Ground-state bootstrap of two planar rotors with cosine coupling

The angles φⱼ have period 2π, and nⱼ = −i ∂/∂φⱼ has no cut-off. H = n₁² + n₂² + V, with
  V = −cos(φ₁ − φ₂) + 2 cos 3φ₁ − 2 cos 3φ₂.
Bound the ground energy E₀ on both sides.

Bounds are rounded outwards (lower ones down, upper ones up). Gaps and growth factors come from the printed numbers.

The ground state is invariant under (φ₁, φ₂) → (−φ₁, −φ₂) and (φ₁, φ₂) → (φ₂ + π, φ₁ + π). For an angle θ, write i[H, θ] = 2κm with [θ, m] = i, and V′ = i[m, V]. The stationarity of m sin tθ is the recursion 2κt⟨m cos tθ m⟩ = ⟨V′ sin tθ⟩ − ½κt³⟨cos tθ⟩. For instance, at t = 1:
  θ = 3φ₁: κ = 9, m = (1/3)n₁, V′ = (sin(φ₁ − φ₂) − 6 sin 3φ₁)/3
    ⟨m cos θ m⟩ = (−6 − 27⟨cos 3φ₁⟩ + ⟨cos(2φ₁ + φ₂)⟩ − ⟨cos(4φ₁ − φ₂)⟩ + 6⟨cos 6φ₁⟩)/108
  θ = φ₁ − φ₂: κ = 2, m = 0.5n₁ − 0.5n₂, V′ = sin(φ₁ − φ₂) − 3 sin 3φ₁ − 3 sin 3φ₂
    ⟨m cos θ m⟩ = 0.125 − 0.25⟨cos(φ₁ − φ₂)⟩ − 0.375⟨cos(2φ₁ + φ₂)⟩ + 0.375⟨cos(φ₁ + 2φ₂)⟩ − 0.125⟨cos(2φ₁ − 2φ₂)⟩ + 0.375⟨cos(4φ₁ − φ₂)⟩ − 0.375⟨cos(φ₁ − 4φ₂)⟩

For a real periodic F, H is the local energy ε = (H exp F)/exp F plus a positive form in the operators ∂ⱼ − ∂ⱼF. Take
  F = 0.22 cos(φ₁ − φ₂) − 0.19 cos 3φ₁ + 0.19 cos 3φ₂
  ∂₁F = −0.22 sin(φ₁ − φ₂) + 0.57 sin 3φ₁
  ∂₂F = 0.22 sin(φ₁ − φ₂) − 0.57 sin 3φ₂
  ε = −0.3733 − 0.56 cos(φ₁ − φ₂) + 0.29 cos 3φ₁ + 0.1254 cos(2φ₁ + φ₂) − 0.1254 cos(φ₁ + 2φ₂) − 0.29 cos 3φ₂ + 0.0484 cos(2φ₁ − 2φ₂) − 0.1254 cos(4φ₁ − φ₂) + 0.1254 cos(φ₁ − 4φ₂) + 0.16245 cos 6φ₁ + 0.16245 cos 6φ₂
A sum of squares proves ε ≥ −1.24, so E₀ ≥ −1.24.

At level L, an operator O combines products of up to L of V's exponentials, and of up to L − 1 with one nⱼ. Every state has ⟨O†O⟩ ≥ 0, and the ground state is stationary and has ⟨O†[H, O]⟩ ≥ 0 too. The least and greatest ⟨H⟩ that they allow bound E₀, by exactly checked semidefinite duals. The gap is from the lower bound to the best trial energy, relative to the energy gained from V, −E₀ ≈ 0.673.

L | operators | lower, from ⟨O†O⟩ alone | lower | upper | gap | seconds
1 | 9 | −1.434 | −0.929 | none | 0.38 | 0.1
2 | 39 | −0.703 | −0.6755 | 2.529 | 0.0033 | 0.3
3 | 105 | −0.67362 | −0.67328769 | 1.463 | 4.0×10⁻⁷ | 4

Trial states give E₀ ≤ −0.443 (a product state) and E₀ ≤ −0.67328742 (all |nⱼ| ≤ 15). With constraints left out at level 2:

restriction | lower | distance from the best trial energy grows by
no exponential multiplies an nⱼ | −0.700 | ×12
only multiples of one term's angle | −0.706 | ×15
⟨O†[H, O]⟩ ≥ 0 only at level 1, stationarity kept | −0.689 | ×7.1
no product of two exponentials | −0.754 | ×36
no new operator uses 3φ₁ or 3φ₂ | −0.791 | ×53

The constraints bound other means too. The last two columns are uncertified.

mean of | certified at level 2, with ⟨H⟩ ≤ the trial energy | an optimum of ⟨O†O⟩ ≥ 0 at level 1 | product state
cos(φ₁ − φ₂) | [0.411, 0.464] | 0.70 | 0.12
cos 3φ₁ | [−0.228, −0.214] | −0.40 | −0.22
n₁² | [0.304, 0.347] | 0.42 | 0.29
n₁n₂ | [−0.099, −0.076] | −0.050 | 0 within 10⁻⁴

Second-order perturbation theory gives −0.6944, which is provably too low.